Ising model on the hexagonal diamond lattice, with J₁, J₁′, J₂, J₂′ and J₄

The infinite hexagonal diamond lattice has sites (1,0,−1), (0,0,0), (0,0,3), (1,0,4), repeated with periods (1,1,0), (−1,2,0) and (0,0,8), with metric R² = 8x² + 8xy + 8y² + z². Each site has a spin σ = ±1, and H = Σ J σᵢσⱼ, counting each pair once, with couplings labelled by symmetry class.

class | R² | example | pairs per site
1 | 9 | (1,0,−1) to (0,0,0), Δz = ±1 | 3/2
1′ | 9 | (0,0,0) to (0,0,3), Δz = ±3 | 1/2
2 | 24 | (0,0,0) to (1,1,0), Δz = 0 | 3
2′ | 24 | (0,0,0) to (1,0,4), Δz = ±4 | 3
4 | 33 | (0,0,0) to (1,1,3), Δz = ±3 | 3

Bound the ground-state energy per site, E₀, for (J₁, J₁′, J₂, J₂′, J₄) = (6, 4, 2, 1, 1), (12, −13, 4, −5, −4), (12, 8, 3, 6, 3) and (3, 1, 1, −1, −1).

With spatial averages C = ⟨σᵢσⱼ⟩, the energy per site is E = (3/2)J₁C₁ + (1/2)J₁′C₁′ + 3J₂C₂ + 3J₂′C₂′ + 3J₄C₄. An inequality that holds in every state of a small cluster can be averaged over all the cluster's symmetry images. That makes it a linear constraint on these moments in any configuration, periodic or not. Below, a, b, c, … are the values on a cluster's sites, in order, and brackets give the classes of their pairs. Each step adds a constraint that the last optimum violates, and minimizes E again. The steps were picked from a wider search, with the final certificate known.

For (6, 4, 2, 1, 1), E = 9C₁ + 2C₁′ + 6C₂ + 3C₂′ + 3C₄. Term by term, E ≥ −23 at the moments (C₁, C₁′, C₂, C₂′, C₄) = (−1, −1, −1, −1, −1).
On the triangle a (1,0,−1), b (0,0,0), c (1,1,0) [ab, ac in class 1; bc in 2], ⟨(a+b+c)²⟩ = 3 + 4C₁ + 2C₂ ≥ 1, as the sum is odd, so L₁ = 1 + 2C₁ + C₂ ≥ 0. It was −2 at the last optimum; now linear programming gives E ≥ −14 at (0, −1, −1, −1, −1).
On the triangle a (0,0,0), b (−1,2,0), c (1,1,3) [ab in 2; ac, bc in 4], (a+b+c)² ≥ 1 gives L₂ = 1 + C₂ + 2C₄ ≥ 0. It was −2; now E ≥ −11 at (−1, −1, 1, −1, −1).
On (1,0,−1), (0,0,0), (0,0,3) [ab in 1; bc in 1′; ac in 2′], (a+b+c)² ≥ 1 gives L₃ = 1 + C₁ + C₁′ + C₂′ ≥ 0. It was −2; now E ≥ −9 at (0, 0, −1, −1, 0).
On (1,0,−4), (0,0,0), (1,1,0) [bc in 2; ab, ac in 2′], (a+b+c)² ≥ 1 gives L₄ = 1 + C₂ + 2C₂′ ≥ 0. It was −2; now E ≥ −8 at (0, −1, −1, 0, 0).
On (2,−1,0), (0,0,0), (1,1,0) [all pairs in class 2], (a+b+c)² ≥ 1 gives L₅ = 1 + 3C₂ ≥ 0. It was −2; now E ≥ −23/3 at (−1/3, −1/3, −1/3, −1/3, −1/3).
On a (1,0,−1), b (2,−1,0), c (0,0,0), d (1,1,0), e (0,0,3) [ab, ac, ad in 1; ce in 1′; bc, bd, cd in 2; ae in 2′; be, de in 4], ⟨(a+b+c+d+e)²⟩ = 5 + 6C₁ + 2C₁′ + 6C₂ + 2C₂′ + 4C₄ ≥ 1, so L₆ = 2 + 3C₁ + C₁′ + 3C₂ + C₂′ + 2C₄ ≥ 0. It was −4/3; now E ≥ −7 at (−1, 1, 1, −1, −1).
On a (1,0,−1), b (2,−1,0), c (0,0,0), d (1,1,0), e (0,0,3), f (1,1,3) [ab, ac, ad in 1; ce, df in 1′; bc, bd, cd, ef in 2; ae, af in 2′; be, bf, cf, de in 4], ⟨(2a+b+c+d+e+f)²⟩ = 9 + 12C₁ + 4C₁′ + 8C₂ + 8C₂′ + 8C₄ ≥ 1, so L₇ = 2 + 3C₁ + C₁′ + 2C₂ + 2C₂′ + 2C₄ ≥ 0. It was −2; now E ≥ −17/3 at (−1/3, −1/3, −1/3, −1/3, 1/3).
On the centred tetrahedron a (1,0,−4), b (1,0,−1), c (2,−1,0), d (0,0,0), e (1,1,0) [bc, bd, be in 1; ab in 1′; cd, ce, de in 2; ac, ad, ae in 2′], ⟨(a+b+c+d+e)²⟩ = 5 + 6C₁ + 2C₁′ + 6C₂ + 6C₂′ ≥ 1, so L₈ = 2 + 3C₁ + C₁′ + 3C₂ + 3C₂′ ≥ 0. It was −4/3; now E ≥ −11/2 at (−1/2, −1/2, 0, 0, 0).
The certificate is E + 11/2 = (15/8)L₁ + (3/8)L₃ + (3/4)L₆ + (3/4)L₇ + (1/8)L₈, in which no term is negative. From above, a search of periodic cells suggests σ = −1 only at (0,−1,−4), (1,0,−4), (0,2,−4), (3,−1,−1), (4,0,−1), (2,1,−1), (0,2,−1), (2,−1,0), (0,0,0), (4,1,0), (2,2,0), (0,0,3), (1,1,3), (−1,2,3), (0,3,3), (2,1,4), with periods (3,0,8), (−3,0,8), (−2,4,8) (32-site cell). Per cell 36 of 48, 12 of 16, 48 of 96, 48 of 96 and 48 of 96 pairs are antiparallel, which matches the optimum, so E₀ = −11/2.
Relative to the ordering energy (a uniformly random configuration’s energy minus this one’s), 11/2, the gap went 318%, 155%, 100%, 64%, 45%, 39%, 27%, 3.0%, 0, and dropping one constraint reopens it to 27% (L₁), 3.0% (L₃), 9.1% (L₆), 27% (L₇) or 3.0% (L₈). For general couplings the multipliers are (15J₁ − 3J₁′ − 12J₂ − 12J₂′ − 12J₄)/16 on L₁, (3J₁ + 9J₁′ − 12J₂ − 12J₂′ − 12J₄)/16 on L₃, (3J₁′ + 12J₂ − 3J₁ − 12J₂′)/8 on L₆, (3J₁ − 3J₁′ − 12J₂ + 12J₂′ + 12J₄)/8 on L₇ and (12J₂ + 12J₂′ − 3J₁ − J₁′ − 12J₄)/16 on L₈. Varying J₂ alone, the proof holds for 11/6 ≤ J₂ ≤ 5/2. Below 11/6 the structure is beaten by σ = −1 only where z ≡ 0 mod 2 (4-site cell), with moments (−1, −1, 1, 1, −1). Above 5/2 it is beaten by σ = −1 only where x − y + 3z ≡ 0, 1 mod 6 (8-site cell), with moments (−1/3, −1, −1/3, 1/3, 1/3).

For (12, −13, 4, −5, −4), E = 18C₁ − (13/2)C₁′ + 12C₂ − 15C₂′ − 12C₄. With L₁ to L₈, E ≥ −87/2 at (−1/3, 1, −1/3, 1, 1).
On (1,0,−1), (0,0,0), (1,1,3) [ab in 1; ac in 2′; bc in 4], (a+b−c)² ≥ 1 gives L₉ = 1 + C₁ − C₂′ − C₄ ≥ 0. It was −4/3; now E ≥ −55/2 at (−1/3, 1, −1/3, 1, −1/3).
On the sites of L₃, (a+b−c)² ≥ 1 gives L₁₀ = 1 + C₁ − C₁′ − C₂′ ≥ 0. It was −4/3; now E ≥ −47/2 at (−1/3, 1, −1/3, −1/3, 1).
On the sites of L₂, (a+b−c)² ≥ 1 gives L₁₁ = 1 + C₂ − 2C₄ ≥ 0. It was −4/3; now E ≥ −127/6 at (−1/3, 1/3, −1/3, 1/3, 1/3).
On a (1,0,−1), b (0,0,0), c (1,1,0), d (0,0,3), e (1,1,3) [ab, ac in 1; bd, ce in 1′; bc, de in 2; ad, ae in 2′; be, cd in 4], ⟨(a+b+c−d−e)²⟩ = 5 + 4C₁ − 4C₁′ + 4C₂ − 4C₂′ − 4C₄ ≥ 1, so L₁₂ = 1 + C₁ − C₁′ + C₂ − C₂′ − C₄ ≥ 0. It was −2/3; now E ≥ −113/6 at (−1/3, −1/3, −1/3, 1, −1/3).
On the sites of L₄, (b+c−a)² ≥ 1 gives L₁₃ = 1 + C₂ − 2C₂′ ≥ 0. It was −4/3; now E ≥ −101/6 at (−1/3, −1/3, −1/3, 1/3, 1/3).
On the sites of L₇, ⟨(2a+b+c+d−e−f)²⟩ = 9 + 12C₁ − 4C₁′ + 8C₂ − 8C₂′ − 8C₄ ≥ 1, so L₁₄ = 2 + 3C₁ − C₁′ + 2C₂ − 2C₂′ − 2C₄ ≥ 0. It was −2/3; now E ≥ −139/10 at (−1/5, 1/5, 1/5, 3/5, 1/5).
On a (1,0,−1), b (2,−1,0), c (0,0,0), d (1,1,0), e (2,−1,3), f (0,0,3), g (1,1,3) [ab, ac, ad in 1; be, cf, dg in 1′; bc, bd, cd, ef, eg, fg in 2; ae, af, ag in 2′; bf, bg, ce, cg, de, df in 4], ⟨(3a+b+c+d−e−f−g)²⟩ = 15 + 18C₁ − 6C₁′ + 12C₂ − 18C₂′ − 12C₄ ≥ 1, so L₁₅ = 7 + 9C₁ − 3C₁′ + 6C₂ − 9C₂′ − 6C₄ ≥ 0. It was −4/5; now E ≥ −79/6 at (−1/3, 1/3, −1/3, 1/3, −1/3).
The certificate is E + 79/6 = (1/4)L₁₀ + (1/2)L₁₂ + 3L₁₄ + (11/12)L₁₅. Take σ = −1 only where 4x + 4y − z ≡ 0, 1, 4, 8, 17, 21 mod 24 (24-site cell). Per cell 24 of 36, 4 of 12, 32 of 72, 24 of 72 and 32 of 72 pairs are antiparallel, and the moments are (−1/3, 1/3, 1/9, 1/3, 1/9), so E₀ = −79/6.
Relative to the ordering energy, 79/6, the gap went 230%, 109%, 78%, 61%, 43%, 28%, 5.6%, 0, and dropping one constraint reopens it to 2.5% (L₁₀), 2.5% (L₁₂), 9.3% (L₁₄) or 5.6% (L₁₅). The simpler choice of σ = −1 only where x − y + 3z ≡ 0, 1 mod 6 (8-site cell) has moments (−1/3, −1, −1/3, 1/3, 1/3), so the certificate's nonzero terms are L₁₀ = 4/3 and L₁₂ = 2/3, and it lies (1/4)·(4/3) + (1/2)·(2/3) = 2/3 above the lower bound.

For (12, 8, 3, 6, 3), E = 18C₁ + 4C₁′ + 9C₂ + 18C₂′ + 9C₄. With L₁ to L₁₅, E ≥ −23 at (−1, 1, 1, −1, 0).
On the sites of L₉, (a+b+c)² ≥ 1 gives L₁₆ = 1 + C₁ + C₂′ + C₄ ≥ 0. It was −1; now E ≥ −76/5 at (−1/5, −1/5, 1/5, −3/5, −1/5).
On the sites of L₁₅, ⟨(3a+b+c+d+e+f+g)²⟩ = 15 + 18C₁ + 6C₁′ + 12C₂ + 18C₂′ + 12C₄ ≥ 1, so L₁₇ = 7 + 9C₁ + 3C₁′ + 6C₂ + 9C₂′ + 6C₄ ≥ 0. It was −4/5; now E ≥ −15 at (−2/3, 0, 1/3, −1/3, 0).
The certificate is E + 15 = (3/4)L₃ + (5/2)L₈ + (15/2)L₁₆ + (1/4)L₁₇. Take σ = −1 only at (0,2,−4), (4,0,−1), (0,5,−1), (0,0,0), (3,0,0), (0,0,3), (0,3,3), (4,0,4), with periods (1,1,0), (−1,2,8), (4,−5,8) (16-site cell). Per cell 18 of 24, 4 of 8, 16 of 48, 36 of 48 and 24 of 48 pairs are antiparallel, and the moments are (−1/2, 0, 1/3, −1/2, 0), so E₀ = −15.
Relative to the ordering energy, 15, the gap went 53%, 1.3%, 0, and dropping one constraint reopens it to 6.7% (L₃), 11% (L₈), 33% (L₁₆) or 1.3% (L₁₇). The simpler choice of σ = −1 only where x − y ≡ 0 mod 3 (4-site cell) has moments (−1, 1, 1, −1, 1), so the certificate's nonzero term is L₁₇ = 4, and it lies (1/4)·4 = 1 above the lower bound.

For (3, 1, 1, −1, −1), E = (9/2)C₁ + (1/2)C₁′ + 3C₂ − 3C₂′ − 3C₄. With L₁ to L₁₇, E ≥ −5 at (−1/3, −1, −1/3, 1/3, 1/3).
The certificate is E + 5 = (3/4)L₁ + (3/4)L₅ + 3L₉ + (1/2)(1 + C₁′). Take σ = −1 only where x − y + 3z ≡ 0, 1 mod 6 (8-site cell). Per cell 8 of 12, 4 of 4, 16 of 24, 8 of 24 and 8 of 24 pairs are antiparallel, which matches the optimum, so E₀ = −5.
For general couplings the multipliers are (3J₁ + 6J₄)/4 on L₁, (4J₂ + 2J₂′ − J₁ − 4J₄)/4 on L₅, −3J₄ on L₉, (3J₄ − 3J₂′)/2 on L₁₃ and J₁′/2 on (1 + C₁′). Varying J₂′ alone, the proof holds for −5/2 ≤ J₂′ ≤ −1. Below −5/2 the structure is beaten by σ = −1 only where z ≡ 0 mod 2 (4-site cell), with moments (−1, −1, 1, 1, −1).

The searches whose results were kept took 0.08 s, with candidate clusters and inequalities already listed.